Testing a trial state with one node for a sech-type well on the line

A particle on the line has H = −d²/dx² + V with V = −20 sech⁴x (ħ²/2m = 1). E₀ < E₁ < … are its levels among even states. Put y = sech²x ∈ (0, 1], so that y′ = −2y tanh x, tanh²x = 1 − y and V = −20y². The state ψ = (y − 5/6)φ with φ = sech⁵x has as many nodes as the eigenfunction of E₁, and mean energy C. Prove or refute the claim E₁ ≤ C.

Bounds are rounded outwards (lower ones down, upper ones up), and C is rounded towards E₁. Gaps and percentages come from the rounded numbers as printed.

The variational principle covers the trial state only if it is orthogonal to the exact lowest state. Here ψ′/φ = (25/6 − 7y) tanh x. Averaging over the normalized φ², ⟨yⁿ⁺¹⟩/⟨yⁿ⟩ = 2(n + 5)/(2n + 11), so ⟨y⟩ = 10/11, ⟨y²⟩ = 120/143, ⟨y³⟩ = 112/143 and ⟨y⁴⟩ = 1792/2431. Then
  norm = ⟨25/36 − 5y/3 + y²⟩ = 25/36 − 50/33 + 120/143 = 95/5148
  kinetic = ⟨625/36 − 2725y/36 + 322y²/3 − 49y³⟩ = 625/36 − 13625/198 + 12880/143 − 5488/143 = 1237/5148
  potential = ⟨−125y²/9 + 100y³/3 − 20y⁴⟩ = −5000/429 + 11200/429 − 35840/2431 = −2120/7293
so C = (1237/5148 − 2120/7293)/(95/5148) = −4411/1615 < −2.73.

Let ξ = P exp(−∫W dx) have one node in x > 0. States that vanish at ξ's node form a subspace of codimension one, on which Barta's argument works on each side, so E₁ ≥ inf U with U = Hξ/ξ = V + W′ − W² + (2WP′ − P″)/P. W is chosen to cancel the pole, and primes mean d/dx. Take P = y − 9/10 and W = (35y/9) tanh x. Then
  2WP′ − P″ = −4y − 86y²/9 + 140y³/9 = (40y/9 + 140y²/9)(y − 9/10)
  V + W′ − W² = −70y/9 − 1900y²/81 + 1225y³/81
  U = −10y/3 − 640y²/81 + 1225y³/81
  U + 11/6 = 11/6 − 10y/3 − 640y²/81 + 1225y³/81 = (y − 1/2)²(65/9 + 1225y/81) + 1/36 + 35y/324 ≥ 0
so E₁ ≥ −11/6 > −1.84. That exceeds C, so the claim is false.

A second Ritz value is always an upper bound. Take φ = sech x and the orthogonal χ = (y − 2/3)φ. Matrix elements are taken as (g, Hh) = ∫(g′h′ + Vgh). Averaging over the normalized φ², ⟨yⁿ⁺¹⟩/⟨yⁿ⟩ = 2(n + 1)/(2n + 3), so ⟨y⟩ = 2/3, ⟨y²⟩ = 8/15, ⟨y³⟩ = 16/35 and ⟨y⁴⟩ = 128/315. Then
  (φ, Hφ) = ⟨1 − y − 20y²⟩ = 1 − 2/3 − 32/3 = −31/3
  (φ, Hχ) = ⟨−2/3 + 11y/3 + 31y²/3 − 20y³⟩ = −2/3 + 22/9 + 248/45 − 64/7 = −584/315
  (χ, Hχ) = ⟨4/9 − 40y/9 + 37y²/9 + 53y³/3 − 20y⁴⟩ = 4/9 − 80/27 + 296/135 + 848/105 − 512/63 = −356/945
  ‖χ‖² = ⟨4/9 − 4y/3 + y²⟩ = 4/9 − 8/9 + 8/15 = 4/45
The Ritz values solve (E + 31/3)(E + 89/21) = 85264/2205, so E₀ ≤ −51/7 − √((64/21)² + 85264/2205) < −14.21 and E₁ ≤ −51/7 + √((64/21)² + 85264/2205) < −0.36.

So −1.84 ≤ E₁ ≤ −0.36, a gap of 11% of the spacing E₁ − E₀ (14.0). Numerically (uncertified) E₁ ≈ −0.555. On the same scale the lower bound misses it by 9.2%, and the upper by 1.4%.